Quantum Max Cut on a ring of 14 with third-neighbour bonds

On 14 qubits, hᵢⱼ = (1 − SWAPᵢⱼ)/2 projects on a singlet. Bound the top eigenvalue λ of Σ hᵢⱼ over the 28 edges 1–2, 1–4, 1–12, 1–14, 2–3, 2–5, 2–13, 3–4, 3–6, 3–14, 4–5, 4–7, 5–6, 5–8, 6–7, 6–9, 7–8, 7–10, 8–9, 8–11, 9–10, 9–12, 10–11, 10–13, 11–12, 11–14, 12–13, 13–14.

Bounds are rounded outwards (lower ones down, upper ones up). Percentages come from the printed bounds, and the share of λ that the cut achieves is rounded down.

Any state's score bounds λ from below. A maximum cut, {1,3,5,7,9,11,13} | {2,4,6,8,10,12,14}, takes every edge, and scores 28/2 as a product state. Singlets on the matching 1–12, 2–13, 3–14, 4–5, 6–9, 7–10, 8–11 leave 1/4 on the other edges, and score 7 + 21/4 = 12.25.

From above, a star of d edges has Σh ≤ (d+1)/2, so the positive parts of 2⟨h⟩ − 1 form a fractional matching. Its dual, yᵢ + yⱼ ≥ 1 with y = 1 on {2,4,6,8,10,12,14} (0 elsewhere), gives λ ≤ (28 + 7)/2 = 17.5.

Squares of Hermitian operators are nonnegative, and expand by h² = h and {hᵢⱼ, hᵢₖ} = (hᵢⱼ + hᵢₖ − hⱼₖ)/2. Images are under the 28 symmetries generated by (1 2)(3 14)(4 13)(5 12)(6 11)(7 10)(8 9) and (1 14 13 12 11 10 9 8 7 6 5 4 3 2).
  (5 − 2(h₁,₂ + h₁,₄ + h₁,₁₂ + h₁,₁₄))² = 25 − 10(h₁,₂ + h₁,₄ + h₁,₁₂ + h₁,₁₄) − 2(h₂,₄ + h₂,₁₂ + h₂,₁₄ + h₄,₁₂ + h₄,₁₄ + h₁₂,₁₄), weight 1, 14 images
The weighted sum is ≥ 0, with constant 14×25 = 350. Dropping non-edges, each coefficient of −h should reach 20:
  14 edges like 1–2: 2×10 = 20
  14 edges like 1–4: 2×10 = 20
So λ ≤ 350/20 = 17.5.

Diagonalization certifies 16.9288 ≤ λ ≤ 16.9289. Measured from the lower end, the stars are 3.4% off and these squares 3.4%. At level k of a hierarchy, a semidefinite program finds the best sum of squares of degree-k polynomials in Paulis or swaps:
  Pauli level 1 (7 moments): λ ≤ 28.0001, 65% off
  swap level 1 (145 moments, 0.1 s): λ ≤ 17.0642, 0.80% off
  Pauli level 2 (145 moments, 0.2 s): λ ≤ 17.0141, 0.50% off

Uncertified ⟨h⟩ at swap level 1 (in brackets, the top eigenstate), for one edge of each symmetry class: 0.62 (0.61) on 1–2, 0.60 (0.59) on 1–4.

Total spin 7 scores 0. For each lower total spin S, the top eigenvalue, and its bound from swap level 1 with ⟨hS²⟩ = S(S+1)⟨h⟩ imposed:
  S = 6, irrep [13,1], dimension 14 − 1 = 13: 4; bound 4.006
  S = 5, irrep [12,2], dimension 91 − 14 = 77: 7.589; bound 7.818
  S = 4, irrep [11,3], dimension 364 − 91 = 273: 10.643; bound 10.969
  S = 3, irrep [10,4], dimension 1001 − 364 = 637: 13.134; bound 13.408
  S = 2, irrep [9,5], dimension 2002 − 1001 = 1001: 15.021; bound 15.236
  S = 1, irrep [8,6], dimension 3003 − 2002 = 1001: 16.295; bound 16.455
  S = 0, irrep [7,7], dimension 3432 − 3003 = 429: 16.929; bound 17.065
Only S = 0 has a bound reaching λ.

By the printed squares alone, the cut achieves 14/17.5 ≥ 80.0% of λ.